Gap at charge neutrality of a Dirac cone in a square superlattice with plane group p4gm

In the infinite plane, H = σ·p + U + mσz with p = −i∇ and

U = 0.4 C₁
m = 0.5 − 0.5 C₂
C₁ = cos 2x + cos 2y
C₂ = sin 2x sin y − sin x sin 2y

The coordinates are the phases of the reciprocal basis vectors b₁ and b₂, the second anticlockwise of the first, and energies are in units of ħ|b₁| times the cone's velocity. Reciprocal vectors G = (h, j) have integer entries, and |G|² = h² + j². Number the bands in order as …, −1, 1, …, continuing from the bare cones. Bound Δ = min E₁(k) − max E₋₁(k).

Bounds, including those on ‖W‖ and |k| below, are rounded outwards (lower ones down, upper ones up). Percentages and bounds on Δ come from the printed numbers.

Subdivision bounds the two entries of W = U + mσz: −0.72 ≤ 0.5 + 0.4 C₁ − 0.5 C₂ ≤ 1.34 and −1.72 ≤ −0.5 + 0.4 C₁ + 0.5 C₂ ≤ 0.34. So ‖W‖ ≤ 1.72.

H has no lowest level, so a truncated matrix A gives no bound by itself. In the window |E| < 0.9, and for |k| ≤ 0.708, an omitted wave keeps a margin d = |G| − 0.708 − 1.72 − 0.9. If every d is positive, the omitted block of H − E has an inverse between ±1/d, even while W is being switched on. So by the Schur complement, with N states kept, bands −1 and 1 lie between levels N/2 and N/2 + 1 of A − R and the same levels of A + R, where R = Σ W|p⟩⟨p|W/d over the omitted states. A bound counts only if it falls inside the window. Where a coarse search puts the edges:

states | least d | E₋₁ at Γ, in A | certified | E₁ at Γ, in A | certified
18 | (√4 − 0.708) − 2.62 ≈ −1.33 | −0.5000 | no bound | 0.5000 | no bound
42 | (√8 − 0.708) − 2.62 ≈ −0.50 | −0.4406 | no bound | 0.4394 | no bound
90 | (√16 − 0.708) − 2.62 ≈ 0.67 | −0.4392 | [−0.447, −0.431] | 0.4379 | [0.428, 0.447]
162 | (√26 − 0.708) − 2.62 ≈ 1.77 | −0.43911 | [−0.43914, −0.43908] | 0.43788 | [0.43784, 0.43793]

In A, E₋₁ is too low with 18, 42 or 90 states, and E₁ is too high with 18 or 42 states. The lattice's symmetries, with the spin turned to match and time reversed for each reflection, leave 1/8 of the zone, a triangle with corners Γ = (0, 0), X = (1/2, 0) and M = (1/2, 1/2).

k | bare cones | E₋₁ | E₁
Γ | 0, 0 | [−0.440, −0.439] | [0.437, 0.438]
X | −0.50, 0.50 | [−0.639, −0.637] | [0.632, 0.633]
M | −0.71, 0.71 | [−0.776, −0.774] | [0.760, 0.762]

A is affine in k. On a triangle, the top Ritz value of A + R in the centre's states up to band −1 is convex, and so greatest at a corner. Six triangles give E₋₁ ≤ −0.434:

corners | top Ritz value there
Γ, (1/8, 0), (1/16, 1/16) | −0.434, −0.449, −0.444
(1/16, 1/16), (1/8, 0), (1/8, 1/8) | −0.445, −0.449, −0.464
(1/8, 0), (1/4, 0), (1/8, 1/8) | −0.451, −0.489, −0.460
(1/8, 1/8), (1/4, 0), (1/4, 1/4) | −0.463, −0.481, −0.535
(1/4, 0), X, (1/4, 1/4) | −0.487, −0.618, −0.519
(1/4, 1/4), X, M | −0.533, −0.589, −0.738

For E₁, add to A − R a large multiple of the projector on the centre's states up to band −1. By its rank, the least eigenvalue is still at most the level that bounds E₁. That is concave, and so least at a corner. Six triangles give E₁ ≥ 0.433:

corners | least eigenvalue there
Γ, (1/8, 0), (1/16, 1/16) | 0.433, 0.448, 0.443
(1/16, 1/16), (1/8, 0), (1/8, 1/8) | 0.443, 0.448, 0.463
(1/8, 0), (1/4, 0), (1/8, 1/8) | 0.449, 0.487, 0.458
(1/8, 1/8), (1/4, 0), (1/4, 1/4) | 0.461, 0.478, 0.531
(1/4, 0), X, (1/4, 1/4) | 0.485, 0.612, 0.515
(1/4, 1/4), X, M | 0.530, 0.583, 0.724

Conversely, E₋₁ ≥ −0.43914 at Γ and E₁ ≤ 0.43793 there too, so Δ ≤ 0.87707. The slack is the distance to that, as a share of its size. Now bisect the worst cell repeatedly, each half keeping its parent's bound if that is better.

triangles | max E₋₁ ≤ | min E₁ ≥ | Δ ≥ | slack | time
6 + 6 | −0.4347 | 0.4335 | 0.8682 | 1.0% | 0.8 s
24 + 24 | −0.43908 | 0.43784 | 0.87692 | 0.017% | 3.3 s

So 0.87692 ≤ Δ ≤ 0.87707. Discarding the cells whose bounds rule them out puts the maximum within 0.016 of Γ and the minimum within 0.016 of Γ, up to symmetry.